The transverse-field Ising model on a triangle with a dangling site on each vertex, at Γ = 4

With Pauli matrices on 6 sites, H = C − Γ Σ Xᵢ and C = Σ J ZᵢZⱼ over 6 bonds:
J = −1 on 1–2, 1–3, 1–4, 2–3, 2–5, 3–6
Bound the lowest energy E₀.

Bounds are rounded outwards (lower ones down, upper ones up), and the values g(b) are rounded down before they are summed. Errors come from the printed bounds.

C is least, −6, in 2 configurations, such as all up. So −6 − 6×4 = −30 ≤ E₀ ≤ −24, the energy with every X = 1. Give each site half of its bonds' energy, of size at most ½Σ|J|. Xᵢ anticommutes with that, so E₀ ≥ −3×√(4² + 0.5²) − 3×√(4² + 1.5²) ≥ −24.910.

No off-diagonal element is positive, so E₀ ≥ min Hψ/ψ over configurations, for any ψ > 0 (Barta). Take ψ = r^(C/2) with r = 0.878. If flipping site i raises C by 2bᵢ, then Hψ/ψ = Σ g(bᵢ) with g(b) = −b/2 − 4×0.878ᵇ, which is at least −4.208 at b = 3, −4.012 at 1, −4.056 at −1, −4.41 at −3. The worst configuration at each value of C:
C | configurations | down spins of the worst | Hψ/ψ
−6 | 2 | {} | 3g(3) + 3g(1) ≥ −24.66
−4 | 6 | {4} | 2g(3) + 3g(1) + g(−1) ≥ −24.508
−2 | 12 | {1,2,3,4} | g(3) + 3g(1) + 2g(−1) ≥ −24.356
0 | 20 | {1} | 4g(1) + g(−1) + g(−3) ≥ −24.514
2 | 18 | {2,4} | 2g(1) + 3g(−1) + g(−3) ≥ −24.602
4 | 6 | {2,3,4} | 5g(−1) + g(−3) ≥ −24.69
So Barta's bound is E₀ ≥ −24.69.

The eigenvector certifies −24.40167 ≤ E₀ ≤ −24.40166. It has mean X ≈ 0.98, and weight ≈ 0.068 on the 2 minima of C. Optimized Barta and Rayleigh bounds, with sizes counted after symmetry, and errors from that upper end relative to the 0.40166 that it gains below −24:
  log ψ ∝ C (1 parameter): −24.673 (68%) and −24.3993 (0.59%)
  a weight per bond (2 parameters): −24.630 (57%) and −24.3997 (0.49%)
  + ZᵢZⱼ at distance 2 (3 parameters): −24.448 (12%) and −24.40164 (<0.01%)
  + all ZᵢZⱼ (4 parameters): −24.417 (3.8%) and −24.40165 (<0.01%)
  + any function of each bᵢ (5 parameters): −24.4033 (0.41%) and −24.40166 (<0.01%)
Minimizing ⟨H⟩ subject only to ⟨O†O⟩ ≥ 0 needs no enumeration. It gives −24.4074 (1.4%; 14 moments) with O spanned by 1 and single Paulis, −24.4074 (1.4%; 21 moments) with bond ZZ too and −24.40168 (<0.01%; 66 moments) with all bond strings.

The two simple lower bounds at other fields, each retuned:
Γ | anticommutation ≥ | r | Barta ≥ | E₀ ≤
0.25 | −6.24 | 0.37 | −6.32 | −6.12
1 | −8.77 | 0.613 | −8.54 | −7.95
3 | −19.19 | 0.8404 | −18.91 | −18.54
10 | −60.38 | 0.9504 | −60.27 | −60.15